17 free fermions in a floor plan of twelve rectangles

· A B C ·
· D E F G
H I J · ·
K L · · ·

The lettered columns are 1, 3, 1, 2 and 2 wide, and the rows, from the top, 2, 1, 3 and 2 high. Spinless fermions fill the lowest 17 levels λₙ of the continuum −∇² in their union, which has hard walls. Bound each level and the total energy. Which particle numbers close a shell?

Bounds, including those on the gaps between levels, are rounded outwards (lower ones down, upper ones up). Gaps and percentages come from the printed bounds.

With area 43, the Li–Yau bound on the sum is 2π×17²/43 ≥ 42.22. Cutting the region into rectangles, and freeing each side that isn't entirely wall, lowers every level. A rectangle's levels are π² times the sum of (half-waves/length)² along x and y:

piece | size | hard on | levels/π²
ABCDEF | 6×3 | left, top | (1/12)² + (1/6)² = 5/144; (1/4)² + (1/6)² = 13/144; (5/12)² + (1/6)² = 29/144; (1/12)² + (1/2)² = 37/144; (1/4)² + (1/2)² = 5/16; (7/12)² + (1/6)² = 53/144; (5/12)² + (1/2)² = 61/144; (7/12)² + (1/2)² = 85/144; (3/4)² + (1/6)² = 85/144; too high: (1/12)² + (5/6)² = 101/144
G | 2×1 | right, bottom, top | too high: (1/4)² + 1 = 17/16
HIJ | 5×3 | left, right | (1/5)² + 0 = 1/25; (1/5)² + (1/3)² = 34/225; (2/5)² + 0 = 4/25; (2/5)² + (1/3)² = 61/225; (3/5)² + 0 = 9/25; (3/5)² + (1/3)² = 106/225; (1/5)² + (2/3)² = 109/225; too high: (2/5)² + (2/3)² = 136/225
KL | 4×2 | left, right, bottom | (1/4)² + (1/4)² = 1/8; (1/2)² + (1/4)² = 5/16; too high: (1/4)² + (3/4)² = 5/8

Hard partitions raise every level:

piece | size | levels/π²
ABCDEF | 6×3 | (1/6)² + (1/3)² = 5/36; (1/3)² + (1/3)² = 2/9; (1/2)² + (1/3)² = 13/36; (1/6)² + (2/3)² = 17/36; (1/3)² + (2/3)² = 5/9; (2/3)² + (1/3)² = 5/9; (1/2)² + (2/3)² = 25/36; (5/6)² + (1/3)² = 29/36; too high: (2/3)² + (2/3)² = 8/9
G | 2×1 | too high: (1/2)² + 1 = 5/4
HIKL | 4×5 | (1/4)² + (1/5)² = 41/400; (1/4)² + (2/5)² = 89/400; (1/2)² + (1/5)² = 29/100; (1/2)² + (2/5)² = 41/100; (1/4)² + (3/5)² = 169/400; (3/4)² + (1/5)² = 241/400; (1/2)² + (3/5)² = 61/100; (1/4)² + (4/5)² = 281/400; (3/4)² + (2/5)² = 289/400; too high: (1/2)² + (4/5)² = 89/100
J | 1×3 | too high: 1 + (1/3)² = 10/9

Crouzeix–Raviart levels μₙ on triangles of diameter at most h give 1/λₙ ≤ 1/μₙ + (0.1893h)² (Liu). This proves λ₁₉ ≥ 7.39, which lets the Lehmann–Goerisch method turn 18 piecewise polynomial Ritz functions into lower bounds. Level by level, there are four lower bounds and two upper ones:

n | ≥ cut | ≥ enclosing 9×8 box | ≥ Liu | ≥ Lehmann | ≤ Ritz | ≤ partitioned
1 | 0.342 | 0.276 | 0.642 | 0.64613 | 0.64615 | 1.012
2 | 0.394 | 0.641 | 1.059 | 1.06465 | 1.06466 | 1.371
3 | 0.891 | 0.738 | 1.675 | 1.68463 | 1.68465 | 2.194
4 | 1.233 | 1.104 | 2.016 | 2.02992 | 2.02994 | 2.196
5 | 1.491 | 1.250 | 2.244 | 2.26293 | 2.26295 | 2.863
6 | 1.579 | 1.509 | 2.829 | 2.85494 | 2.85495 | 3.565
7 | 1.987 | 1.713 | 3.092 | 3.11873 | 3.11875 | 4.047
8 | 2.535 | 1.875 | 3.549 | 3.58146 | 3.58147 | 4.170
9 | 2.675 | 2.103 | 4.030 | 4.07642 | 4.07645 | 4.661
10 | 3.084 | 2.484 | 4.304 | 4.35883 | 4.35887 | 5.484
11 | 3.084 | 2.566 | 4.670 | 4.73914 | 4.73919 | 5.484
12 | 3.553 | 2.589 | 4.918 | 4.98722 | 4.98729 | 5.947
13 | 3.632 | 2.954 | 5.207 | 5.28244 | 5.28261 | 6.021
14 | 4.180 | 3.200 | 5.859 | 5.94189 | 5.94206 | 6.854
15 | 4.649 | 3.337 | 6.024 | 6.12717 | 6.12757 | 6.934
16 | 4.781 | 3.564 | 6.180 | 6.28639 | 6.28676 | 7.131
17 | 5.825 | 3.663 | 6.929 | 7.04522 | 7.04702 | 7.951

Below, bracketing sums the cut and partitioned columns, and the finer Liu row and the last row sum theirs. The other rows are separate runs. Rows with a polynomial degree use Lehmann–Goerisch and Ritz, on meshes that are plain or graded towards the re-entrant corners. Liu's totals are compared with the last upper bound.

method | size | total ≥ | total ≤ | gap/upper | time
bracketing | 4 and 4 pieces | 45.9 | 77.9 | 41% | –
Liu, h = 0.90 | 486 edges | 55.26 | – | 16% | 40 ms
Liu, h = 0.23 | 8136 edges | 65.22 | – | 1.3% | 0.8 s
degree 2 | 143 functions | no bound, as Ritz value 18 is 7.737 | 69.41 | – | 7 ms
degree 3 | 343 functions | 63.1 | 66.4 | 5.0% | 20 ms
degree 3, graded | 751 functions | 64.4 | 66.3 | 2.9% | 40 ms
degree 5, graded | 3321 functions | 66.0881 | 66.0914 | 0.0050% | 0.2 s

With λ₁₈ ≥ 7.12535, the lower bounds' mean spacing is 0.381. The widest proved gaps follow 16 particles (at least 0.758, or 2.0 spacings), 13 particles (at least 0.659, or 1.7 spacings) and two particles (at least 0.619, or 1.6 spacings). Even the narrowest, after 17 particles, is at least 0.078, so all 17 levels are simple.